An exotic atom with one K⁻, one π⁻ and one μ⁻ around a charge 4

One K⁻, one π⁻ and one μ⁻, with masses rounded to 14/3, 4/3 and 1, move in the continuum around a fixed point charge, with Coulomb forces alone: H = Σ (pᵢ²/(2mᵢ) − 4/rᵢ) + Σ 1/rᵢⱼ. Bound the lowest energy E.

Final and intermediate bounds are rounded outwards (lower ones down, upper ones up). Gaps come from the printed bounds.

1. No repulsion. The 1s orbitals have exponents 56/3, 16/3 and 4 and energies −112/3, −32/3 and −8, so E ≥ −112/3 − 32/3 − 8 = −56.

2. Pair projections. By Cauchy–Schwarz, 1/rᵢⱼ is at least 1/⟨rᵢⱼ⟩ times the projector on both being in 1s. For 1s exponents a and b, ⟨r⟩ = 3/(2a) + 3/(2b) − (3a² + 7ab + 3b²)/(2(a + b)³). With lengths in units of 1/4:
K⁻π⁻: ⟨r⟩ = 3/(28/3) + 3/(8/3) − (3·(14/3)² + 7·(14/3)·(4/3) + 3·(4/3)²)/(2·6³) ≤ 1.183, and 4/1.183 ≥ 3.381
K⁻μ⁻: ⟨r⟩ = 3/(28/3) + 3/2 − (3·(14/3)² + 7·(14/3) + 3·1²)/(2·(17/3)³) ≤ 1.544, and 4/1.544 ≥ 2.590
π⁻μ⁻: ⟨r⟩ = 3/(8/3) + 3/2 − (3·(4/3)² + 7·(4/3) + 3·1²)/(2·(7/3)³) ≤ 1.930, and 4/1.930 ≥ 2.072
Leaving 1s costs at least 28 for K⁻, 8 for π⁻ and 6 for μ⁻. The projectors commute, so it's enough to list the extra energy by how many of each species stay in 1s:
(1, 1, 1): 3.381 + 2.590 + 2.072 = 8.043
(1, 1, 0): 6 + 3.381 = 9.381
(1, 0, 1): 8 + 2.590 = 10.59
(0, 1, 1): 28 + 2.072 = 30.072
In all other cases the excitations alone cost more than the first row. The least is at (1, 1, 1), so E ≥ −56 + 8.043 ≥ −47.96.

3. A trial state. The orbital e^(−ar) has ⟨p²⟩ = a² and ⟨1/r⟩ = a, and repels e^(−br) by ab(a² + 3ab + b²)/(a + b)³. Use e^(−18.5r) for K⁻, e^(−4r) for π⁻ and e^(−2.6r) for μ⁻.
K⁻: 18.5²/(28/3) − 4·18.5 ≤ −37.33
π⁻: 4²/(8/3) − 4·4 = −10
μ⁻: 2.6²/2 − 4·2.6 = −7.02
K⁻π⁻: ⟨1/r⟩ = 18.5·4·(18.5² + 3·18.5·4 + 4²)/22.5³ ≤ 3.770
K⁻μ⁻: ⟨1/r⟩ = 18.5·2.6·(18.5² + 3·18.5·2.6 + 2.6²)/21.1³ ≤ 2.526
π⁻μ⁻: ⟨1/r⟩ = 4·2.6·(4² + 3·4·2.6 + 2.6²)/6.6³ ≤ 1.952
E ≤ −37.33 − 10 − 7.02 + 3.770 + 2.526 + 1.952 ≤ −46.10.

Result: −47.96 ≤ E ≤ −46.10. The gap is 18.8% of the trial energy's rise above step 1, 9.9. The trial orbitals correspond to charges of about 3.96 for K⁻, 3.00 for π⁻ and 2.60 for μ⁻.

Second case. One K⁻, one π⁻ and one μ⁻, with masses rounded to 14/3, 4/3 and 1, move in the continuum around a fixed point charge, with Coulomb forces alone: H = Σ (pᵢ²/(2mᵢ) − 12/rᵢ) + Σ 1/rᵢⱼ.

1. No repulsion. The 1s orbitals have exponents 56, 16 and 12 and energies −336, −96 and −72, so E ≥ −336 − 96 − 72 = −504.

2. Pair projections. With lengths in units of 1/12:
K⁻π⁻: ⟨r⟩ = 3/(28/3) + 3/(8/3) − (3·(14/3)² + 7·(14/3)·(4/3) + 3·(4/3)²)/(2·6³) ≤ 1.183, and 12/1.183 ≥ 10.143
K⁻μ⁻: ⟨r⟩ = 3/(28/3) + 3/2 − (3·(14/3)² + 7·(14/3) + 3·1²)/(2·(17/3)³) ≤ 1.544, and 12/1.544 ≥ 7.772
π⁻μ⁻: ⟨r⟩ = 3/(8/3) + 3/2 − (3·(4/3)² + 7·(4/3) + 3·1²)/(2·(7/3)³) ≤ 1.930, and 12/1.930 ≥ 6.217
Leaving 1s costs at least 252 for K⁻, 72 for π⁻ and 54 for μ⁻.
(1, 1, 1): 10.143 + 7.772 + 6.217 = 24.132
(1, 1, 0): 54 + 10.143 = 64.143
(1, 0, 1): 72 + 7.772 = 79.772
(0, 1, 1): 252 + 6.217 = 258.217
In all other cases the excitations alone cost more than the first row. The least is at (1, 1, 1), so E ≥ −504 + 24.132 ≥ −479.87.

3. A trial state. Use e^(−56r) for K⁻, e^(−15r) for π⁻ and e^(−10.7r) for μ⁻.
K⁻: 56²/(28/3) − 12·56 = −336
π⁻: 15²/(8/3) − 12·15 ≤ −95.62
μ⁻: 10.7²/2 − 12·10.7 ≤ −71.15
K⁻π⁻: ⟨1/r⟩ = 56·15·(56² + 3·56·15 + 15²)/71³ ≤ 13.803
K⁻μ⁻: ⟨1/r⟩ = 56·10.7·(56² + 3·56·10.7 + 10.7²)/66.7³ ≤ 10.194
π⁻μ⁻: ⟨1/r⟩ = 15·10.7·(15² + 3·15·10.7 + 10.7²)/25.7³ ≤ 7.763
E ≤ −336 − 95.62 − 71.15 + 13.803 + 10.194 + 7.763 = −471.01.

Result: −479.87 ≤ E ≤ −471.01. The gap is 26.9% of the trial energy's rise above step 1, 32.99. The trial orbitals correspond to charges of about 12.0 for K⁻, 11.3 for π⁻ and 10.7 for μ⁻. Each particle outside 1s adds at least 40.0 in step 2, where (1, 1, 0) is the cheapest of all cases, so their mean number in the ground state is at most 8.86/40.0 ≤ 0.23.